A ladder of bounds on the lowest ¹A₁′ and ³E′ levels of two electrons on three charges 1/2 (equilateral triangle, R = 5 bohr)

Two electrons move in the continuum around fixed point charges: X(1), X(2) and X(3) form an equilateral triangle of side R, where R = 5. In atomic units Ĥ = h₁ + h₂ + 1/r₁₂, with h = −∇²/2 − (1/2)/r_X(1) − (1/2)/r_X(2) − (1/2)/r_X(3). Energies omit the Coulomb energy among the centres, 3·(1/4)/5 = 0.15. The point group is D3h, with X(1) at (2.89, 0, 0), X(2) at (−1.44, 2.50, 0) and X(3) at (−1.44, −2.50, 0). In each of the sectors ¹A₁′ (totally symmetric) and ³E′ (transforming like x), the levels are E₀ ≤ E₁ ≤ …, with each multiplet counted once. Enclose E₀.

Bounds are rounded outwards (lower ones and ρ down, upper ones up). Percentage gaps come from the printed numbers.

The simplest bound unites the centres. With the hydrogen-like g_A = −∇²/2 − 1.5/r_A, h = (1/3)g_X(1) + (1/3)g_X(2) + (1/3)g_X(3), so dropping the repulsion and filling each g's shells gives at least −2.25 for singlets (1s²) and −1.40625 for triplets (1s 2s). The states of h below −0.055 are counted by the eigenvalues above 1 of its Birman–Schwinger kernel. Expanding that in 1518 Sturmians, with a bound on the rest, shows that eigenvalue number 30 is at most 0.959, so there are only 29: 6×a₁′ + 6×e′ + 4×a₂″ + 3×e″ + a₂′. Gaussian orbitals |i⟩ approximate those, and 2×a₁′ + 2×e′ + e″ + a₂″ more allow for correlation. Bounds on their residuals prove h ≥ Σ eᵢ|i⟩⟨i| − 0.055(1 − P), where P projects on all 38. These are the main ones used below, with their radius about the centre of charge and their e:

orbital | √⟨r²⟩ | e
1a₁′ | 3.35 | −0.3730
1e′ | 4.30 | −0.2680
2a₁′ | 7.85 | −0.1518
2e′ | 7.2 | −0.1356
3a₁′ | 8.0 | −0.1173
3e′ | 10 | −0.1129
4a₁′ | 14 | −0.0819
4e′ | 14 | −0.0741
5e′ | 13 | −0.0692

¹A₁′ has 8·9/2 (a₁′⊗a₁′) + 8·9/2 (e′⊗e′) + 5·6/2 (a₂″⊗a₂″) + 4·5/2 (e″⊗e″) + 1·2/2 (a₂′⊗a₂′) = 98 configurations. ³E′ has 8·8 (a₁′⊗e′) + 8·7/2 (e′⊗e′) + 8·1 (e′⊗a₂′) + 5·4 (a₂″⊗e″) + 4·3/2 (e″⊗e″) = 126 configurations. Without repulsion a configuration has its bare energy, the sum of its e. A state with an electron outside P is only known to lie above −0.3730 − 0.055 = −0.4280, a ceiling on every bound from these orbitals. Bazley's projection restores part of the repulsion: by Cauchy–Schwarz, 1/r₁₂ is at least the operator that is (Q r₁₂ Q)⁻¹ on a set Q of configurations and 0 elsewhere, so that replacement lowers every level.

Alone in Q, a configuration is lifted by 1/⟨r₁₂⟩, which is less than its true ⟨1/r₁₂⟩, while the others stay at their bare energies. The lowest few are:

sector | configuration | bare | ⟨r₁₂⟩ | bare + 1/⟨r₁₂⟩ | ⟨1/r₁₂⟩
¹A₁′ | (1a₁′)² | −0.3730 − 0.3730 = −0.7460 | 4.354 | −0.52 | 0.296
¹A₁′ | (1e′)² | −0.2680 − 0.2680 = −0.5360 | 5.054 | −0.34 | 0.295
¹A₁′ | 1a₁′ 2a₁′ | −0.3730 − 0.1518 = −0.5248 | 7.838 | −0.40 | 0.176
¹A₁′ | 1a₁′ 3a₁′ | −0.3730 − 0.1173 = −0.4903 | 8.040 | −0.37 | 0.155
¹A₁′ | 1a₁′ 4a₁′ | −0.3730 − 0.0819 = −0.4549 | 13.89 | −0.38 | 0.100
³E′ | 1a₁′ 1e′ | −0.3730 − 0.2680 = −0.6410 | 5.867 | −0.47 | 0.193
³E′ | 1a₁′ 2e′ | −0.3730 − 0.1356 = −0.5086 | 7.446 | −0.37 | 0.159
³E′ | 1a₁′ 3e′ | −0.3730 − 0.1129 = −0.4859 | 9.861 | −0.38 | 0.121
³E′ | 1a₁′ 4e′ | −0.3730 − 0.0741 = −0.4471 | 13.94 | −0.38 | 0.0898
³E′ | 1a₁′ 5e′ | −0.3730 − 0.0692 = −0.4422 | 12.74 | −0.36 | 0.0899

With Q made of all configurations of the lowest orbitals (23 s in all), each sector's first two levels are bounded as follows:

orbitals | size of Q in ¹A₁′ | E₀ ≥ | E₁ ≥ | size of Q in ³E′ | E₀ ≥ | E₁ ≥
1 | 1 | −0.5360 | −0.5248 | 0 | −0.6410 | −0.5086
3 | 2 | −0.5248 | −0.5179 | 1 | −0.5086 | −0.4859
4 | 3 | −0.5248 | −0.5173 | 1 | −0.5086 | −0.4859
5 | 5 | −0.5177 | −0.4903 | 2 | −0.5086 | −0.4859
8 | 10 | −0.5176 | −0.4549 | 7 | −0.4859 | −0.4689
13 | 16 | −0.5174 | −0.4549 | 14 | −0.4689 | −0.4471
18 | 30 | −0.5171 | −0.4402 | 32 | −0.4685 | −0.4422
29 | 59 | −0.5170 | ceiling | 72 | −0.4684 | ceiling
34 | 77 | −0.5158 | ceiling | 99 | −0.4672 | ceiling
38 | 98 | −0.5152 | ceiling | 126 | −0.4665 | ceiling

For a normalized ψ of K symmetrized correlated Gaussians, λ = ⟨Ĥ⟩ is an upper bound and r = (Ĥ − λ)ψ is the residual. If λ < ρ ≤ E₁, then (Ĥ − E₀)(Ĥ − ρ) ≥ 0, which gives Temple's E₀ ≥ λ − ‖r‖²/(ρ − λ). Even with half its kinetic energy, h is certified to stay above −0.5. So with T the electrons' kinetic energy and any s > 0, Ĥ + c ≥ (T + s)/2 for c = 1 + s/2. Dividing the product by Ĥ + c discounts the residual's short wavelengths, and gives the weighted bound E₀ ≥ λ − μ(ρ + c)/(ρ − λ) for a certified μ ≥ 2⟨r|(T + s)⁻¹|r⟩. Both norms are rounded up far enough to cover the rounding of λ.

¹A₁′ has ρ = −0.428, s = 0.2 and c = 1.1:

K | λ | ‖r‖² | μ | Temple's bound | weighted bound | seconds
4 | −0.5110 | 0.0237 | 0.00487 | −0.797 | −0.5505 | 0.2
8 | −0.51279 | 0.0131 | 0.00103 | −0.668 | −0.52096 | 0.5
16 | −0.51314 | 0.00564 | 0.000151 | −0.5794 | −0.51434 | 1.1
32 | −0.513200 | 0.00241 | 1.87×10⁻⁵ | −0.5415 | −0.513348 | 3.0
64 | −0.5132063 | 0.000966 | 1.58×10⁻⁶ | −0.5246 | −0.5132188 | 9.7
128 | −0.51320687 | 0.000374 | 1.60×10⁻⁷ | −0.51760 | −0.51320814 | 36
256 | −0.513206925 | 0.000230 | 2.55×10⁻⁸ | −0.51591 | −0.513207127 | 180

In the last row ρ − λ = 0.085206925, so the weighted bound subtracts 2.55×10⁻⁸·0.672/0.085206925 ≤ 0.000000202.

³E′ has ρ = −0.428, s = 0.2 and c = 1.1:

K | λ | ‖r‖² | μ | Temple's bound | weighted bound | seconds
2 | −0.455 | 0.0359 | 0.0171 | −1.79 | −0.881 | 0.1
4 | −0.4614 | 0.0226 | 0.00696 | −1.139 | −0.6015 | 0.2
8 | −0.4642 | 0.0154 | 0.00214 | −0.890 | −0.5040 | 0.7
16 | −0.46501 | 0.00860 | 0.000477 | −0.698 | −0.47368 | 2.1
32 | −0.46520 | 0.00344 | 7.19×10⁻⁵ | −0.5577 | −0.46650 | 5.0
64 | −0.465232 | 0.00192 | 9.10×10⁻⁶ | −0.5169 | −0.465397 | 15
128 | −0.4652354 | 0.000824 | 1.24×10⁻⁶ | −0.4874 | −0.4652578 | 49

In the last row ρ − λ = 0.0372354, so the weighted bound subtracts 1.24×10⁻⁶·0.672/0.0372354 ≤ 0.0000224.

Here are the lower bounds together. In brackets is each one's gap to the best upper bound, relative to the ionization energy (the ion's ground energy, from a separate trial function, less this level's upper bound: −0.373 + 0.513 = 0.140 for ¹A₁′, −0.373 + 0.465 = 0.092 for ³E′).

method | ¹A₁′ | ³E′
united centres | −2.25 (1241%) | −1.407 (1024%)
bare | −0.7460 (166%) | −0.6410 (191%)
Bazley, one configuration | −0.5360 (16%) | −0.5086 (47%)
Bazley, 38 orbitals | −0.5152 (1.4%) | −0.4665 (1.4%)
Temple | −0.51591 (1.9%) | −0.4874 (24%)
weighted | −0.513207127 (0.00014%) | −0.4652578 (0.024%)
E₀ ∈ | [−0.513207127, −0.513206925] | [−0.4652578, −0.4652354]

³E′ − ¹A₁′ is in [0.047949125, 0.047971727], and the first row whose bound on ³E′ proves that order is "Bazley, one configuration". Adding 0.15 for the centres puts ¹A₁′ below −0.363, at least 0.113 below separated centres with one 1s electron on a charge 1/2 and one 1s electron on another charge 1/2 (−1/8 − 1/8 = −0.25), which is not the only way to break up. Adding 0.15 for the centres puts ³E′ below −0.315, at least 0.065 below separated centres with one 1s electron on a charge 1/2 and one 1s electron on another charge 1/2. The lowest triplet is ³E′, as the same methods give at least −0.4280 in every other sector. The last trial functions have these means, which are not bounds (Σ runs over the electrons, and equivalent centres are averaged):

state | kinetic energy | r₁₂ | 1/r₁₂ | Σ1/r_X(1)
¹A₁′ | 0.223 | 6.16 | 0.189 | 0.617
³E′ | 0.274 | 7.08 | 0.159 | 0.599